Quantum Max Cut on a 3-regular graph with 8 vertices and 12 edges, with weights

On 8 qubits, hᵢⱼ = (1 − SWAPᵢⱼ)/2 projects on a singlet. Bound the top eigenvalue λ of Σ w hᵢⱼ over the 12 edges:
w = 2 on 1–2, 1–3, 1–7, 4–5, 6–7, 7–8
w = 1 on 2–3, 2–5, 3–4, 4–8, 5–6, 6–8

Bounds are rounded outwards (lower ones down, upper ones up). Percentages come from the printed bounds, and the share of λ that the matching achieves is rounded down.

Any state's score bounds λ from below. A maximum cut, {1,3,5,6,8} | {2,4,7}, misses 1–3, 5–6, 6–8, and scores 14/2 as a product state. Singlets on the matching 1–3, 4–5, 6–7 leave 1/4 on the other edges, and score 6 + 12/4 = 9.

From above, a star of d edges has Σh ≤ (d+1)/2, so the positive parts of 2⟨h⟩ − 1 form a fractional matching. Its dual, yᵢ + yⱼ ≥ w with y = 3/2 on {1,4,7} and 1/2 on {2,3,5,6,8}, gives λ ≤ (18 + 7)/2 = 12.5.

Squares of Hermitian operators are nonnegative, and expand by h² = h and {hᵢⱼ, hᵢₖ} = (hᵢⱼ + hᵢₖ − hⱼₖ)/2. Images are under the 4 symmetries generated by (2 3)(4 5)(6 8) and (1 7)(2 6)(3 8).
  (2 − (h₁₂ + h₁₃ + h₁₇))² = 4 − 2(h₁₂ + h₁₃ + h₁₇) − 0.5(h₂₃ + h₂₇ + h₃₇), weight 30, 2 images
  (9 − 5(h₁₂ + h₁₃) − 3h₁₇)² = 81 − 45(h₁₂ + h₁₃) − 30h₁₇ − 12.5h₂₃ − 7.5(h₂₇ + h₃₇), weight 6, 2 images
  (2 − (h₂₅ + h₄₅ + h₅₆))² = 4 − 2(h₂₅ + h₄₅ + h₅₆) − 0.5(h₂₄ + h₂₆ + h₄₆), weight 120, 2 images
  (3 − 2(h₁₂ + h₁₃ + h₂₃))² = 9 − 6(h₁₂ + h₁₃ + h₂₃), weight 25, 2 images
The weighted sum is ≥ 0, with constant 2×30×4 + 2×6×81 + 2×120×4 + 2×25×9 = 2622. Dropping non-edges, each coefficient of −h should reach 240w:
  1–2, 1–3, 6–7, 7–8: 30×2 + 6×45 + 25×6 = 480
  1–7: 2×30×2 + 2×6×30 = 480
  2–3, 6–8: 30×0.5 + 6×12.5 + 25×6 = 240
  2–5, 3–4, 4–8, 5–6: 120×2 = 240
  4–5: 2×120×2 = 480
So λ ≤ 2622/240 = 10.925.

Diagonalization certifies 10.17300 ≤ λ ≤ 10.17301. Measured from the lower end, the stars are 23% off and these squares 7.4%. At level k of a hierarchy, a semidefinite program finds the best sum of squares of degree-k polynomials in Paulis or swaps:
  Pauli level 1 (10 moments): λ ≤ 13.9210, 37% off
  swap level 1 (73 moments): λ ≤ 10.3913, 2.1% off
  Pauli level 2 (73 moments): λ ≤ 10.2162, 0.42% off
  swap level 1 plus products of two edges (187 moments, 0.2 s): λ ≤ 10.17301, <0.001% off

Uncertified ⟨h⟩ at swap level 1 (in brackets, the top eigenstate), for one edge of each symmetry class: 0.62 (0.60) on 1–2, 0.63 (0.63) on 1–7, 0.22 (0.24) on 2–3, 0.56 (0.49) on 2–5, 0.75 (0.82) on 4–5.

Total spin 4 scores 0. For each lower total spin S, the top eigenvalue, and its bound from swap level 1 with ⟨hS²⟩ = S(S+1)⟨h⟩ imposed:
  S = 3, irrep [7,1], dimension 8 − 1 = 7: x/2 ≈ 4.637, where x² − 11x + 16 = 0; bound 4.638
  S = 2, irrep [6,2], dimension 28 − 8 = 20: 7.884; bound 8.050
  S = 1, irrep [5,3], dimension 56 − 28 = 28: 9.808; bound 10.060
  S = 0, irrep [4,4], dimension 70 − 56 = 14: 10.173; bound 10.278
Only S = 0 has a bound reaching λ.

By the printed squares alone, the matching achieves 9/10.925 ≥ 82.3% of λ.